Covering a molecule with small reduced density matrices: 8 electrons in 7 orbitals of carbonyl selenide with its C–Se bond stretched to 3.30 Å

Carbonyl selenide (COSe, SMILES O=C=[Se]), with its C–Se bond stretched from 1.67 to 3.30 Å. It lies along z. Bond lengths in Å: O–C 1.15. We keep 8 electrons in 7 atom-centred combinations of RHF/def2-SVP orbitals, and freeze the other 40. They are 1 = sp(C), 2 = s(Se), 3 = px(O), 4 = px(C), 5 = py(O), 6 = py(C), 7 = pz(Se).

H = Σ h_pq E_pq + ½ Σ (pq|rs)(E_pq E_rs − δ_qr E_ps), where E_pq = a_p†a_q + b_p†b_q, and a and b annihilate up and down electrons. Our bounds are for this finite model, defined by these rounded integrals, with h_pq = h_qp, (pq|rs) = (qp|rs) = (rs|pq) and all others zero. All energies are in millihartree.
h11 = −3049, h22 = −2187, h33 = −3385, h44 = −2972, h55 = −3385, h66 = −2972, h77 = −1741, h12 = 6, h17 = −34, h27 = −147, h34 = −157, h56 = −157
(11|11) = 646, (11|22) = 181, (11|33) = 316, (11|44) = 569, (11|55) = 316, (11|66) = 569, (11|77) = 195, (22|22) = 483, (22|33) = 118, (22|44) = 158, (22|55) = 118, (22|66) = 158, (22|77) = 433, (33|33) = 835, (33|44) = 390, (33|55) = 751, (33|66) = 381, (33|77) = 123, (44|44) = 643, (44|55) = 381, (44|66) = 576, (44|77) = 168, (55|55) = 835, (55|66) = 390, (55|77) = 123, (66|66) = 643, (66|77) = 168, (77|77) = 430
(13|13) = 2, (14|14) = 92, (15|15) = 2, (16|16) = 92, (17|17) = 2, (27|27) = 93, (34|34) = 7, (35|35) = 42, (36|36) = 1, (45|45) = 1, (46|46) = 33, (56|56) = 7
(11|12) = −5, (11|27) = 36, (11|34) = −13, (11|56) = −13, (22|12) = −1, (22|17) = −9, (22|34) = −2, (22|56) = −2, (33|12) = −3, (33|17) = 1, (33|27) = 16, (33|34) = −11, (33|56) = −10, (44|12) = −6, (44|17) = −1, (44|27) = 27, (44|34) = −1, (44|56) = −2, (55|12) = −3, (55|17) = 1, (55|27) = 16, (55|34) = −10, (55|56) = −11, (66|12) = −6, (66|17) = −1, (66|27) = 27, (66|34) = −2, (66|56) = −1, (77|12) = 1, (77|17) = −7, (77|27) = 2, (77|34) = −2, (77|56) = −2
(12|27) = −4, (13|14) = −9, (14|24) = −2, (15|16) = −9, (16|26) = −2, (17|27) = 5, (27|34) = −1, (27|56) = −1, (34|56) = 5, (35|36) = −1, (35|45) = −1, (35|46) = 5, (36|45) = 1

We want to raise a lower bound on the energy E of the lowest singlet by treating small clusters of orbitals exactly. Which clusters should they be, and how much does it matter that they agree where they overlap? The variational 2-RDM (two-electron reduced density matrix) lower bound, or bootstrap, is a semidefinite program. Its unknowns are the one- and two-body moments (expectation values), and it minimizes ⟨H⟩ under conditions that the true state meets. The moments that it finds, the minimizer, need not be those of any state. They can be taken real, and averaged over spin rotations and the changes of orbitals' signs that leave H unchanged. We start with the sum rules ⟨N⟩ = 8, ⟨E_pq N⟩ = 8⟨E_pq⟩ and ⟨S²⟩ = 0, and with ⟨O†O⟩ ≥ 0 for every O that removes two electrons (the P condition), adds two (Q) or moves one (G). At each step we try several further conditions, and keep the cheapest that gains at least half as much as the best.

For orbital 1, say, α1 = a1†a1, β1 = b1†b1, α1′ = 1 − α1, n1 = E11, m1 = 2 − n1, q1 = n1 − 1, S1 is its spin, and z1, s1 and d1 project on zero, single and double occupation. A configuration lists the number of electrons in each orbital. The upper bound comes from a trial state, here the lowest singlet eigenvector, at −14893.931. Its main configurations, with their weights rounded down, are 2211200 27.3%, 2220110 27.3%, 2211110 16.4%, 2220200 16.1%, 2202200 2.8%, 2220020 2.8%. Numbers are computed in floating point unless they are called proved. Proved bounds are rounded outwards. Unproved energies and gains can be off by 1 in their last digit, as we round them so that they add up. Working uses the printed numbers, an expectation value given without working uses the unrounded moments, and a 0 may be a small number rounded.

Step 1. P, Q and G give −14902.376, which leaves a gap of 8.445. We show a few of the moments, rounded, in units of 10⁻⁴. We mostly pick ones that differ a lot from the trial state's, or that a test below depends on.
moment | meaning | trial state | minimizer
z1 | sp(C) empty | 131 | 204
m2n7 | holes in s(Se) times electrons in pz(Se) | 366 | 390
S1·S4 | spin correlation of sp(C) and px(C) | 15 | 103
S4·S7 | spin correlation of px(C) and pz(Se) | −17 | −116
S6·S7 | spin correlation of py(C) and pz(Se) | −17 | −116
E41² | a pair from sp(C) to px(C) | −1098 | −1385
E61² | a pair from sp(C) to py(C) | −1098 | −1385
Against the trial state, the minimizer changes the terms of H that move no electrons by −5.50. Among the others, it saves most on moving a pair from sp(C) to px(C) (−2.65), then a pair from sp(C) to py(C) (−2.65), then an electron from sp(C) to pz(Se) (−1.65).

Erdahl's T1 condition is ⟨O†O + OO†⟩ ≥ 0 for any sum O of products of three annihilators. The three-body terms cancel. T2 is like T1, but for products of a creator followed by two annihilators. The negative eigenvalues of the whole T1 matrix, over spin orbitals, add up to −2326 in those units, with most weight on products of the orbitals 146 (21%), 136 (6%), 145 (6%) and 334 (4%). Those of T2 add up to −13353, led by 1†35 (4%), 3†16 (4%), 5†14 (4%) and 1†34 (3%).

To find the numbered tests, we scan thousands of simple inequalities at the minimizer, and pick a few that it breaks, favouring short ones with a large estimated gain.

(1) X = n7 − m2, the electrons in s(Se) and pz(Se) less 2, takes integer values, so X² ≥ X.
⟨X⟩ = ⟨n7 − m2⟩ = 765 − 195 = 570
⟨X²⟩ = ⟨m2 + n7 + 2 z2 + 2 d7 − 2 m2n7⟩ = 195 + 765 + 2(95) + 2(92) − 2(390) = 554
⟨½X(X − 1)⟩ = ½(554) − ½(570) = −8, which is impossible. The trial state gives 1.

(2) W = S1·S7 − S1·S4 vanishes unless sp(C) has an unpaired electron. If only orbital 7 has one too, W ≥ −¾, and if only 4 has, W ≥ −¼. If both have, W is 0 in the quartet and ±½√3 in the doublets. So, rounding down, W ≥ −⅞ s1.
⟨⅞ s1 + S1·S7 − S1·S4⟩ = ⅞(411) + (−311) − 103 ≈ −54, which is impossible. The trial state gives 31.

We can ask that a few orbitals have a positive reduced density matrix, with only the electron numbers and spins that the other orbitals can complete. Its higher moments are new unknowns, shared with any other condition on those orbitals.
A condition's cost is its number of Lagrange multipliers: one for an equation or inequality, and r(r + 1)/2 for each spin block with r rows, which makes 3724 for P, Q and G. Its least eigenvalue is that of its matrix at the current minimizer, in the moments' units, with a row for each distinct product of operators. Its gain is the rise in the bound when we add it and solve again. A density matrix has a row for each allowed state. Higher moments are chosen to make the least eigenvalue as large as possible, even where kept conditions share them.
We rank the small sets of orbitals by an estimate of their gain, and try the leading ones and a few others. Once we have kept two sets of four orbitals, we rank only sets of three, and try a set of four only if a test points to it or it was a runner-up in the last step.
condition | cost | least eigenvalue | gain
density matrix of {2,7} | 15 | −1.5 | 0.112
density matrix of {1,3,4} | 105 | −5.7 | 1.075
density matrix of {1,4,6} | 105 | −1.1 | 0.180
density matrix of {1,4,7} | 105 | −5.0 | 0.423
density matrix of {1,5,6} | 105 | −5.7 | 1.075
density matrix of {1,6,7} | 105 | −5.0 | 0.423
density matrix of {1,3,4,5} | 902 | −3.0 | 3.752
density matrix of {1,5,6,7} | 902 | −2.7 | 1.896
We keep the density matrix of {1,3,4,5}, and the gap falls to 4.693.

T2′ extends T2 by letting each of its two squares add its own single annihilators, on any of the same orbitals, to O. Braces limit O to some orbitals. Doublet or quartet limits O to that spin. An independent density matrix keeps its higher moments to itself, which matters only if it has two or more orbitals in common with another. Three-positivity is ⟨O†O⟩ ≥ 0 for every O with terms of degree one and three, with the three-body moments as new unknowns.
How much of that density matrix was needed? Each of these follows from it, and is tried in its place.
condition | cost | least eigenvalue | gain | part of its gain
T1 on {1,3,4,5} | 220 | −60 | 0.586 | 16%
quartet T2 on {1,3,4,5} | 300 | −42 | 0.283 | 8%
density matrices of {1,3,4}, {1,3,5}, {1,4,5} and {3,4,5} | 420 | −5.7 | 1.504 | 40%
independent density matrices of {1,3,4}, {1,3,5}, {1,4,5} and {3,4,5} | 420 | – | 1.420 | 38%
T2′ on {1,3,4,5} | 2928 | −119 | 2.330 | 62%
T1 on {1,3,4,5} plus T2′ on {1,3,4,5} | 3148 | – | 2.348 | 63%
three-positivity on {1,3,4,5} | 5732 | −100 | 3.066 | 82%

Step 2.
moment | meaning | trial state | minimizer
s6 | py(C) singly occupied | 4713 | 4781
S1·S5 | spin correlation of sp(C) and py(O) | −17 | −95
S1·S6 | spin correlation of sp(C) and py(C) | 15 | 95
S5·S6 | spin correlation of py(O) and py(C) | −3525 | −3602
E71 | an electron from sp(C) to pz(Se) | 2504 | 2740

(3) This tests the spins and occupations of sp(C), py(O) and py(C) with the T2 operators u = b6†a5a6 and v = b1†a1a5, writing (u,v) for ⟨u†v + vu†⟩.
(u,u) = ⟨α5α6β6′ + α5′α6′β6⟩ = ⟨½ s6 + ⅔ S5·S6⟩ = ½(4781) + ⅔(−3602) ≈ −10.8, which is already impossible
(v,v) = ⟨α1β1′α5 + α1′β1α5′⟩ = ⟨½ m1 − z1 + ⅔ S1·S5⟩ = ½(731) − 161 + ⅔(−95) ≈ 141
(u,v) = ⟨a1†b6†b1a6⟩ = ⟨−⅔ S1·S6⟩ = −⅔(95) ≈ −63
For O = 4u + v, (O,O) = 16(−10.8) + 141 + 8(−63) ≈ −536, which is impossible. The trial state gives 186.

(4) The spin of py(O) can couple to py(C) only while that holds one electron, and S5·S6 is −¾ in a singlet and ¼ in a triplet. So S5·S6 ≥ −¾ s6.
⟨¾ s6 + S5·S6⟩ = ¾(4781) + (−3602) = −16.25, which is impossible. The trial state gives 10.2.

condition | cost | least eigenvalue | gain if independent | gain
density matrix of {5,6} | 15 | −3.2 | – | 0.069
density matrix of {1,5,6} | 105 | −4.8 | 1.815 | 2.096
density matrix of {1,5,7} | 105 | −1.4 | 0.476 | 0.893
density matrix of {2,3,6} | 105 | −2.1 | – | 0.016
density matrix of {3,5,6} | 105 | −1.7 | 0.596 | 0.660
density matrix of {1,3,5,6} | 902 | −1.9 | 3.440 | 3.547
density matrix of {1,4,5,6} | 902 | −1.9 | 3.067 | 3.630
We keep the density matrix of {1,5,6}, and the gap falls to 2.597.

Step 3.
moment | meaning | trial state | minimizer
m1m2 | holes in sp(C) times holes in s(Se) | 5 | 328
m1n7 | holes in sp(C) times electrons in pz(Se) | 343 | 707
E71 | an electron from sp(C) to pz(Se) | 2504 | 2628
E72² | a pair from s(Se) to pz(Se) | −1869 | −1905
E43n7 | an electron from px(O) to px(C), times electrons in pz(Se) | 439 | 347

The negative eigenvalues of T1 add up to −1400, led by 117 (9%), 257 (8%), 146 (8%) and 247 (7%). Those of T2 add up to −7860, led by 1†24 (4%), 4†17 (4%), 2†17 (3%) and 1†17 (2%).

(5) This tests the amplitude for moving a pair from sp(C) to px(C) with the T2 operators u = b4†a1a7, v = b3†a1a7 and w = b1†a4a7.
(u,u) = ⟨α1β4′α7 + α1′β4α7′⟩ = ⟨¼ m1 + ¼ n7 + ¼ m1q4 − ¼ m1n7 − ¼ q4n7 + ⅓ S1·S4 + ⅓ S1·S7 + ⅓ S4·S7⟩ = 33
(v,v) = ⟨α1β3′α7 + α1′β3α7′⟩ = ⟨¼ m1 + ¼ n7 + ¼ m1q3 − ¼ m1n7 − ¼ q3n7 + ⅓ S1·S3 + ⅓ S1·S7 + ⅓ S3·S7⟩ = 44
(w,w) = ⟨β1′α4α7 + β1α4′α7′⟩ = ⟨½ − ¼ m1 − ½ q4 − ¼ n7 + ¼ m1q4 + ¼ m1n7 + ¼ q4n7 + ⅓ S1·S4 + ⅓ S1·S7 + ⅓ S4·S7⟩ = 6943
(u,v) = ⟨b4†b3α1′ − b4†b3α7⟩ = ⟨⅓ E43m1 − ⅓ E43n7 − ⅙ E41E13 − ⅙ E73E47⟩ = 25
(u,w) = ⟨−a4†b4†b1a1⟩ = ⟨−½ E41²⟩ = 553
(v,w) = ⟨−a4†b3†b1a1⟩ = ⟨−½ E31E41⟩ = −365
For O = 8u − 6v − w, (O,O) = 64(33) + 36(44) + 6943 − 96(25) − 16(553) + 12(−365) = −4989, which is impossible. The trial state gives 9141.

condition | cost | least eigenvalue | gain if independent | gain
density matrix of {1,2,7} | 105 | −6.1 | – | 0.482
density matrix of {1,4,7} | 105 | −3.0 | 0.078 | 0.080
density matrix of {1,5,7} | 105 | −1.4 | 0.077 | 0.102
density matrix of {2,3,6} | 105 | −0.49 | – | 0.003
density matrix of {1,3,4,7} | 902 | −1.4 | 0.218 | 0.266
density matrix of {1,3,5,6} | 902 | −0.82 | 1.361 | 1.451
density matrix of {1,4,5,6} | 902 | −0.82 | 1.014 | 1.534
The last addition has cut the gain of the density matrix of {1,5,7} from 0.893 to 0.102. We keep the density matrix of {1,4,5,6}, and the gap falls to 1.063.

Step 4.
moment | meaning | trial state | minimizer
m1m2 | holes in sp(C) times holes in s(Se) | 5 | 249
m1n7 | holes in sp(C) times electrons in pz(Se) | 343 | 617
S1·S7 | spin correlation of sp(C) and pz(Se) | −247 | −274
E71 | an electron from sp(C) to pz(Se) | 2504 | 2629
E72 | an electron from s(Se) to pz(Se) | −8 | −22
Against the trial state, the minimizer changes the terms of H that move no electrons by +0.36. Among the others, it saves most on moving an electron from sp(C) to pz(Se) (−1.16).

(6) This tests the amplitude for moving an electron from sp(C) to s(Se) with the T2 operators u = b1†a1a7, v = b1†a2a7 and w = b2†a1a2.
(u,u) = ⟨α1β1′α7 + α1′β1α7′⟩ = ⟨½ m1 − z1 + ⅔ S1·S7⟩ = ½(641) − 133 + ⅔(−274) ≈ 4.8
(v,v) = ⟨β1′α2α7 + β1α2′α7′⟩ = ⟨½ m2 − ¼ m1m2 + ¼ m1n7 − ¼ m2n7 + ⅓ S1·S2 + ⅓ S1·S7 + ⅓ S2·S7⟩ = ½(194) − ¼(249) + ¼(617) − ¼(386) + ⅓(1) + ⅓(−274) + ⅓(−1) ≈ 1.2
(w,w) = ⟨α1α2β2′ + α1′α2′β2⟩ = ⟨½ m2 − z2 + ⅔ S1·S2⟩ = ½(194) − 94 + ⅔(1) ≈ 3.7
(u,v) = ⟨−a2†a1 + a2†a1β1′ + a2†a1α7⟩ = ⟨−½ E21 + ½ E21m1 + ⅙ E21n7 − ⅙ E71E27⟩ = −½(14) + ½(17) + ⅙(14) − ⅙(−25) = 8
(u,w) = ⟨−a7†b2†b1a2⟩ = ⟨⅙ E71m2 − ⅓ E72E21⟩ = ⅙(−15) − ⅓(−16) ≈ 2.8
(v,w) = ⟨a7†b2†b1a1⟩ = ⟨½ E21E71⟩ = ½(−1) = −0.5
For O = 2u − 2v − w, (O,O) = 4(4.8) + 4(1.2) + 3.7 − 8(8) − 4(2.8) + 4(−0.5) = −49.5, which is impossible. The trial state gives 20.6.

condition | cost | least eigenvalue | gain if independent | gain
density matrix of {1,2,7} | 105 | −3.9 | – | 0.412
density matrix of {1,3,7} | 105 | −1.2 | 0.063 | 0.067
density matrix of {1,4,7} | 105 | −1.5 | 0.075 | 0.082
density matrix of {2,4,6} | 105 | 0.03 | 0.000 | 0.000
density matrix of {1,3,5,6} | 902 | −0.07 | 0.114 | 0.160
We keep the density matrix of {1,2,7}, and the gap falls to 0.651.

Step 5.
moment | meaning | trial state | minimizer
m2q4 | holes in s(Se) times excess electrons in px(C) | −82 | −158
q4n7 | excess electrons in px(C) times electrons in pz(Se) | −206 | −281
E71 | an electron from sp(C) to pz(Se) | 2504 | 2568
E65q3 | an electron from py(O) to py(C), times excess electrons in px(O) | 4228 | 4277
E65q4 | an electron from py(O) to py(C), times excess electrons in px(C) | −4111 | −4094

The negative eigenvalues of T1 add up to −506, led by 146 (17%), 257 (15%), 247 (9%) and 267 (9%). Those of T2 add up to −1551, led by 6†27 (6%), 4†27 (3%), 7†47 (3%) and 5†27 (3%).

(7) This tests the amplitude for moving an electron from py(O) to py(C) with the T2 operators u = b5†a3a4, v = b6†a3a4 and w = b4†a3a6.
(u,u) = ⟨α3α4β5′ + α3′α4′β5⟩ = ⟨¼ + ¼ q3q4 − ¼ q3q5 − ¼ q4q5 + ⅓ S3·S4 + ⅓ S3·S5 + ⅓ S4·S5⟩ = 34
(v,v) = ⟨α3α4β6′ + α3′α4′β6⟩ = ⟨¼ + ¼ q3q4 − ¼ q3q6 − ¼ q4q6 + ⅓ S3·S4 + ⅓ S3·S6 + ⅓ S4·S6⟩ = 43
(w,w) = ⟨α3β4′α6 + α3′β4α6′⟩ = ⟨¼ − ¼ q3q4 + ¼ q3q6 − ¼ q4q6 + ⅓ S3·S4 + ⅓ S3·S6 + ⅓ S4·S6⟩ = 2073
(u,v) = ⟨b6†b5 − b6†b5α3 − b6†b5α4⟩ = ⟨−⅙ E65 − ⅓ E65q3 − ⅓ E65q4 − ⅙ E35E63 − ⅙ E45E64⟩ = −45
(u,w) = ⟨−a6†b5†b4a4⟩ = ⟨−½ E54E64⟩ = 53
(v,w) = ⟨−a6†b6†b4a4⟩ = ⟨−½ E64²⟩ = 17
For O = 20u + 18v − w, (O,O) = 400(34) + 324(43) + 2073 + 720(−45) − 40(53) − 36(17) = −5527, which is impossible. The trial state gives 3164.

condition | cost | least eigenvalue | gain if independent | gain
density matrix of {1,3,7} | 105 | −0.91 | 0.004 | 0.019
density matrix of {1,4,7} | 105 | −0.68 | 0.007 | 0.032
density matrix of {1,5,7} | 105 | −0.67 | 0.005 | 0.067
density matrix of {4,5,7} | 105 | 3.2 | 0.000 | 0.000
density matrix of {1,3,5,6} | 902 | −0.12 | 0.213 | 0.254
density matrix of {3,4,5,6} | 902 | −0.35 | 0.205 | 0.303
The last addition has raised the gain of the density matrix of {1,3,5,6} from 0.160 to 0.254. We keep the density matrix of {3,4,5,6}, and the gap falls to 0.348.

These five additions cost 2916. Leaving out each addition in turn would lose 2.403, 0.000, 1.150, 0.465 and 0.303. So the density matrix of {1,5,6} could now be dropped. For comparison, P, Q and G would leave 2.614 with the density matrices of all triples at a cost of 3675, or 2.386 with all of T1 at a cost of 6958, or 0.268 with all of T2′ at a cost of 74781.

For the conditions that we kept, the Lagrange multipliers write H as a constant plus terms with nonnegative expectation values (a sum-of-squares certificate, too long to print). Rounding them and the trial state, checking in exact arithmetic and rounding the result outwards proves −14894.280 ≤ E ≤ −14893.930.
Evaluating the certificate in the trial state shows where the remaining gap is, rounded so as to add up: 0.003 in P, 0.013 in Q, 0.163 in G, 0.043 in the density matrix of {1,3,4,5}, 0.040 in the density matrix of {1,4,5,6}, 0.075 in the density matrix of {1,2,7} and 0.011 in the density matrix of {3,4,5,6}. The other condition has under 0.001.